Rydberg blockade on a 12-site patch of the Lieb lattice, at detuning Δ = 1.5

12 atoms sit on a square grid of spacing 1 (dots are empty):
  .  1  .  .  .  .
  .  2  .  .  .  3
  4  5  6  7  8  9
  . 10  .  .  . 11
  . 12  .  .  .  .
A radius of 1.6 blockades 17 pairs: 1–2, 2–4, 2–5, 2–6, 3–8, 3–9, 4–5, 4–10, 5–6, 5–10, 6–7, 6–10, 7–8, 8–9, 8–11, 9–11, 10–12. No such pair may be doubly excited. In units of half the Rabi frequency, H = −Σ σˣᵢ − Δk on the allowed configurations, where k counts excited atoms and Δ = 1.5. Bound the lowest energy E₀.

Bounds, including those on Hψ/ψ, ⟨k⟩ and the cliques' levels, are rounded outwards (lower ones down, upper ones up). Widths come from the printed bounds.

Keeping the blockade only inside the cliques {1,2}, {3,8,9}, {4,5,10}, {6,7}, {11}, {12} enlarges the space, which can only lower the energy. Each clique is then a superatom whose drive grows as √size, with lowest level −(1.5 + √(2.25 + 4×3))/2 > −2.638, −(1.5 + √(2.25 + 4×2))/2 > −2.351 and −(1.5 + √(2.25 + 4×1))/2 = −2, so E₀ ≥ −2×2.638 − 2×2.351 − 2×2 = −13.978.

Off-diagonal elements are ≤ 0, so E₀ ≥ min Hψ/ψ for any ψ > 0 (Barta). The N(k) configurations with k excitations leave at most F(k) atoms free to be excited. Take ψ = 1.17ᵏ. Then Hψ/ψ (last column) is lowest for an excited set that leaves the most free:
k | N | such a set | its free atoms | F | −k/1.17 − 1.5k − 1.17F ≥
0 | 1 | {} | {1…12} | 12 | −14.04
1 | 12 | {1} | {3…12} | 10 | −14.06
2 | 49 | {1,12} | {3…9,11} | 8 | −14.07
3 | 83 | {1,3,11} | {4,5,6,7,10,12} | 6 | −14.09
4 | 64 | {1,3,7,11} | {4,5,10,12} | 4 | −14.1
5 | 23 | {1,3,4,11,12} | {6,7} | 2 | −14.12
6 | 3 | {1,3,4,6,11,12} | {} | 0 | −14.13
So this ψ gives E₀ ≥ −14.13. From above, ψ = 1.9ᵏ weights the rows by N×3.61ᵏ ≈ 1, 43.3, 639, 3905, 10,869, 14,101, 6640. The unrounded weights give ⟨k⟩ ≥ 4.609, so E₀ ≤ −(1.5 + 2/1.9)⟨k⟩ ≤ −11.76.

Now let ψ be any function of k. Barta gives E₀ ≥ −14.11 if every ratio r(k) = ψ(k+1)/ψ(k) has F(k)r(k) ≤ 14.11 − 1.5k − k/r(k−1). Rounding each down:
  r(0) = 14.11/12 → 1.175
  r(1) = (14.11 − 1.5 − 1/1.175)/10 → 1.175
  r(2) = (14.11 − 3 − 2/1.175)/8 → 1.175
  r(3) = (14.11 − 4.5 − 3/1.175)/6 → 1.176
  r(4) = (14.11 − 6 − 4/1.176)/4 → 1.177
  r(5) = (14.11 − 7.5 − 5/1.177)/2 → 1.18
and finally 14.11 − 9 − 6/1.18 ≈ 0.025 ≥ 0. This is a tridiagonal eigenproblem with squared off-diagonals (k+1)F(k) = 12, 20, 24, 24, 20, 12. Rayleigh's upper bound replaces F(k) by its mean (k+1)N(k+1)/N(k), giving 12, 2²×49/12 ≈ 16.3, 3²×83/49 ≈ 15.2, 4²×64/83 ≈ 12.3, 5²×23/64 ≈ 8.98, 6²×3/23 ≈ 4.70.

Or each excited atom brings its own factor:
atoms | neighbours | factor | true occupation ≈
1, 12 | 1: {2} | 1.61 | 0.78
3, 11 | 3: {8,9} | 1.71 | 0.78
7 | 7: {6,8} | 1.22 | 0.55
4 | 4: {2,5,10} | 1.17 | 0.52
9 | 9: {3,8,11} | 0.37 | 0.01
2, 10 | 2: {1,4,5,6} | 0.55 | 0.01
5 | 5: {2,4,6,10} | 1.11 | 0.20
6 | 6: {2,5,7,10} | 1.15 | 0.19
8 | 8: {3,7,9,11} | 0.37 | 0.003
Of the 235 configurations, none is worse than the first of these three:
  {9} excited, {1,2,4,5,6,7,10,12} free: −1.5 − 1/0.37 − 2×1.61 − 2×0.55 − 1.17 − 1.11 − 1.15 − 1.22 ≥ −13.173
  {1,4,9,12} excited, {6,7} free: −6 − 2/1.61 − 1/1.17 − 1/0.37 − 1.15 − 1.22 ≥ −13.170
  {1,4,6,9,12} excited, none free: −7.5 − 2/1.61 − 1/1.17 − 1/1.15 − 1/0.37 ≥ −13.170
So E₀ ≥ −13.173, against −14.13 with one factor.

Barta's and Rayleigh's bounds, each optimized separately, with parameters counted after symmetry and widths relative to the 3.5846 that driving provably gains below −9:
  ψ(k), from the two tridiagonal eigenvalues (6 parameters): [−14.1047, −11.8075], 64%
  a factor per excited atom (9 parameters): [−13.1350, −12.5624], 16%
  × a function of k (14 parameters): [−13.0712, −12.5638], 14%
  × a factor per free atom (21 parameters, 0.1 s): [−12.6640, −12.5828], 2.3%
  × pair factors at distance 2 in the blockade graph (28 parameters): [−12.6431, −12.5830], 1.7%
  eigenvector (all 235 configurations): [−12.5847, −12.5846]

Eigenvectors also give E₀ ≥ −11.466 at Δ = 1.25 and −13.7604 at 1.75. By concavity in Δ, the ground state's ⟨k⟩ lies between 4(12.5846 − 11.466) = 4.4744 and 4(13.7604 − 12.5846) = 4.7032.